Delsarte–Yudin and Cohn–Woo three-point bounds for 34 particles on the sphere S⁷ with the Gaussian core exp(−1.2r²)

N = 34 classical particles lie on the unit sphere in ℝ⁸, and r is the chord between two. The energy E sums exp(−1.2r²) over all 561 pairs, and E₀ is its minimum.

Bounds are rounded outwards (lower ones down, upper ones up). The percentages that pairs and triples leave or close come from the printed bounds.

With t = x·y = 1 − r²/2, a pair has f(t) = exp(2.4t − 2.4). The zonal polynomials of S⁷ are P₁ = t, P₂ = (8t² − 1)/7, P₃ = (10t³ − 3t)/7, P₄ = (40t⁴ − 20t² + 1)/21, … By the addition theorem, each structure factor S_k = 1 + (1/17) Σ_pairs P_k(t) is a sum of squares. For h = Σ c_k P_k,
E = 578 c₀ − 17 h(1) + Σ_pairs (f − h) + 17 Σ_(k≥1) c_k S_k,
so E₀ ≥ 578 c₀ − 17 h(1) if h ≤ f and c₁, c₂, … ≥ 0.

Where should h touch f? The uniform moments are ⟨t^j⟩ = 0, 1/8, 0, 3/80, … If S₁ to S_m vanished, a particle's 33 partners would have Σ t^j = 34⟨t^j⟩ − 1 = −1, 13/4, −1, 11/40, … up to j = m. Rule m, the Gauss or Radau quadrature for these sums, puts w partners at each root t of a polynomial. As f's derivatives are nonnegative, its Hermite interpolant there is an h ≤ f. Each has c_k ≥ 0, and proves E₀ ≥ 17 Σ w f. The last column is the rule's own 1 + Σ w P_(m+1)(t), which no real configuration can make negative. All entries are calculated from the unrounded t and w.
m | polynomial | t (w) | f(t) | lower bound | S_(m+1)
1 | 33t + 1 | −1/33 (33) | 0.08435 | 47.3 | −3.7
2 | (t + 1)(128t − 9) | −1 (3.1), 0.070 (29.9) | 0.008230, 0.1074 | 55.01 | −3.0
3 | 100t² + 28t − 9 | −0.471 (11.03), 0.191 (21.97) | 0.02929, 0.1435 | 59.080 | 0.57
At m = 4 the rule needs w = −0.99 at t = −1. Rule 3 has S₅ = 2.0, S₆ = 1.2, S₇ = 0.40, S₈ = 0.97, S₉ = 1.2, and nothing negative up to k = 16, so by duality those degrees add nothing.

For an explicit h of degree 3, round the nodes to −0.5, −0.5, 0.2, 0.2 (doubled where h is tangent). Calculated unrounded and shown to 6 decimals, f's divided differences are
order 0: 0.027324, 0.027324, 0.146607, 0.146607
order 1: 0.065577, 0.170405, 0.351857
order 2: 0.149754, 0.259217
order 3: 0.156376
h = 0.027324 + 0.065577(t + 0.5) + 0.149754(t + 0.5)² + 0.156376(t + 0.5)²(t − 0.2)
= 0.089732 + 0.22315t + 0.274855t² + 0.156376t³
= 0.124089 + 0.270062 P₁ + 0.240498 P₂ + 0.109463 P₃.
Here f − h = (t + 0.5)²(t − 0.2)² f⁽⁴⁾(ξ)/24 ≥ 0, h(1) = 0.74411 and E₀ ≥ 59.07.

Could real particles follow rule 3? Call its shells A, B. The polynomials ℓ_a = Σ ℓ_ak P_k that are 1 on shell a and 0 on the others are 0.2886 − 1.5103 P₁, 0.7114 + 1.5103 P₁. Sums of their products would be uniform averages, so a pair in shell c, at t, would carry 34 Σ ℓ_ak ℓ_bk P_k(t)/n_k − ℓ_a(1)δ_bc − ℓ_b(1)δ_ac triangles with the other sides a and b, where n_k = 1, 8 counts harmonics. The table uses the unrounded t and ℓ.
ab on c | Gram determinant | count
AA on A | 0.125 | 0.708
AB on A | 0.604 | 9.325
BB on A | 0.671 | 12.643
AA on B | 0.604 | 4.683
AB on B | 0.671 | 6.349
BB on B | 0.904 | 14.618
The counts aren't all integers. About one particle, each of its B partners would see others at azimuthal cosines −0.527 (×6.349), 0.16 (×14.618), so (from the unrounded values) their structure factors on S⁶ would start 0, 0, 0.2, 0.93, 1.91, 0.93.

For three distinct particles x, y, z let u = x·y, v = x·z, p = y·z − uv and q = (1 − u²)(1 − v²). The zonal polynomials of the azimuths about x become Q₀ = 1, Q₁ = p, Q₂ = (7p² − q)/6, Q₃ = (3p³ − pq)/2, Q₄ = (33p⁴ − 18p²q + q²)/16, Q₅ = (143p⁵ − 110p³q + 15pq²)/48, … Averaged over triples, M_k[i, j] = 32⟨u^i v^j Q_k⟩ + ⟨u^(i+j) (1 − u²)^k⟩ is positive semidefinite, by the same addition theorem, and the Gram determinant requires q ≥ p². A semidefinite program adds this up to total degree D, and interval arithmetic verifies its bound.
D | moments | nearest shells t (w) with w > 0.06, uncertified | lower bound | seconds
6 | 22 | −0.47 (11), 0.19 (22) | no gain | 0.07
8 | 40 | −0.47 (11), 0.19 (22) | no gain | 0.3
10 | 66 | −0.47 (11), 0.19 (22) | no gain | 0.7
12 | 101 | −0.47 (11), 0.19 (22) | no gain | 1.8

The best of 1000 numerical descents has, numerically, 11 kinds of site, with t from −0.656 to 0.344. Its verified energy gives 59.080 ≤ E₀ ≤ 59.305. Random positions average 72.07, so the correlation energy (the amount that the upper bound saves) is 12.77. Pairs alone leave 1.8% of the correlation energy. Triples close 0% of that at D = 6, 0% at D = 8, 0% at D = 10 and 0% at D = 12, leaving 1.8%.